Smearing bounds for a quantum plasma of three species

Point charges Z fill space on a rigid background of charge density −3/(4πr_s³), with Coulomb forces, in Hartree units. We bound the ground-state energy per particle, ε, at r_s = 0.04, 0.15, 1.5 and 6.

Species | Fixed share | Z | Mass | Statistics
A | 0.1 | 1 | 1 | Fermi, four flavours
B | 0.8 | 3 | 3 | Fermi, four flavours
C | 0.1 | 4 | 8 | Bose

Bounds are rounded outwards (lower ones down, upper ones up), and each species' trial energy is rounded up. Gaps come from the printed numbers.

Following Lieb and Narnhofer, smear each charge over a radius R, with a share Q(y) of it within yR. By Newton's theorem that lowers the repulsion, and with the self-energies Z²α/R added the electrostatic energy is positive. Here α = (1 + ∫₀¹Q²/y² dy)/2. The background costs ZβR²/(2r_s³) more, with β = ∫₀¹y² dQ. The best R = r_s∛(Zα/β) bounds the potential energy by −cZ^(5/3)/r_s, where c = (3/2)∛(α²β).

(a) The density ∝ (1 + 2y)(1 − y)²/y has Q = (10/3)y² − 5y⁴ + (8/3)y⁵, so Q²/y² = (100/9)y² − (100/3)y⁴ + (160/9)y⁵ + 25y⁶ − (80/3)y⁷ + (64/9)y⁸. Then 2α = 1 + 100/27 − 20/3 + 80/27 + 25/7 − 10/3 + 64/81 = 1150/567, and β = 5/3 − 10/3 + 40/21 = 5/21. So ∛(α/β) = 1.621 and c ≤ 0.9385.

(b) The density ∝ (1 + 3y²)(1 − y³)/y has Q = (70/87)y² + (35/29)y⁴ − (28/87)y⁵ − (20/29)y⁷, so Q²/y² = (4900/7569)y² + (4900/2523)y⁴ − (3920/7569)y⁵ + (1225/841)y⁶ − (4760/2523)y⁷ + (784/7569)y⁸ − (1400/841)y⁹ + (1120/2523)y¹⁰ + (400/841)y¹². Then 2α = 1 + 4900/22707 + 980/2523 − 1960/22707 + 175/841 − 595/2523 + 784/68121 − 140/841 + 1120/27753 + 400/10933 = 13756085/9741303, and β = 35/87 + 70/87 − 20/87 − 140/261 = 115/261. So ∛(α/β) = 1.170 and c ≤ 0.9051.

(c) The density ∝ (1 + 5y³)(1 − y⁴)/y has Q = (9/14)y² + (9/7)y⁵ − (3/14)y⁶ − (5/7)y⁹, so Q²/y² = (81/196)y² + (81/49)y⁵ − (27/98)y⁶ + (81/49)y⁸ − (72/49)y⁹ + (9/196)y¹⁰ − (90/49)y¹² + (15/49)y¹³ + (25/49)y¹⁶. Then 2α = 1 + 27/196 + 27/98 − 27/686 + 9/49 − 36/245 + 9/2156 − 90/637 + 15/686 + 25/833 = 5525838/4169165, and β = 9/28 + 45/49 − 9/56 − 45/77 = 2133/4312. So ∛(α/β) = 1.102 and c ≤ 0.9018.

The uniform ball has α = β = 3/5 and c = 9/10, the best of these. Here ⟨Z^(5/3)⟩ = 0.1 + 0.8 × 6.2403 + 0.1 × 10.079 = 6.1001, which one radius for all would raise to ∛(⟨Z²⟩²⟨Z⟩) = ∛(8.9² × 2.9) = 6.1243. Ideal Fermi seas bound the kinetic energy by (0.1 × 0.073744 + 0.8 × 0.098325)/r_s² = 0.086034/r_s². From above, fermions take the best of a Fermi sea, a polarized one and a polarized determinant of Gaussians on a bcc lattice while bosons take a Bogoliubov state or a bcc crystal of Gaussians. The species are either mixed but independent, or apart in neutral domains, and the table has each one's energy per particle.

r_s | 0.04 | 0.15 | 1.5 | 6
ε ≥, uniform balls of one radius | −84.1 | −32.93 | −3.637 | −0.9163
ε ≥, (a) | −89.4 | −34.35 | −3.779 | −0.9518
ε ≥, (b) | −84.3 | −32.99 | −3.643 | −0.9179
ε ≥, (c) | −83.8 | −32.86 | −3.630 | −0.9145
ε ≥, uniform balls with R ∝ ∛Z | −83.5 | −32.78 | −3.622 | −0.9127
A mixed | 43.2 (sea) | 2.49 (sea) | −0.046 (sea) | −0.0296 (crystal)
B mixed | 8.2 (sea) | −11.53 (polarized) | −2.756 (crystal) | −0.7819 (crystal)
C mixed | −67.5 (crystal) | −24.31 (crystal) | −2.895 (crystal) | −0.7507 (crystal)
ε ≤, mixed | 4.2 | −11.40 | −2.498 | −0.7035
A apart | 426.0 (sea) | 28.52 (sea) | 0.067 (sea) | −0.0474 (polarized)
B apart | 13.0 (sea) | −11.52 (polarized) | −2.909 (crystal) | −0.8297 (crystal)
C apart | −95.6 (crystal) | −41.93 (crystal) | −5.440 (crystal) | −1.4326 (crystal)
ε ≤, apart | 43.5 | −10.55 | −2.864 | −0.8117
best gap/(0.9⟨Z^(5/3)⟩/r_s) | 64% | 58% | 21% | 11%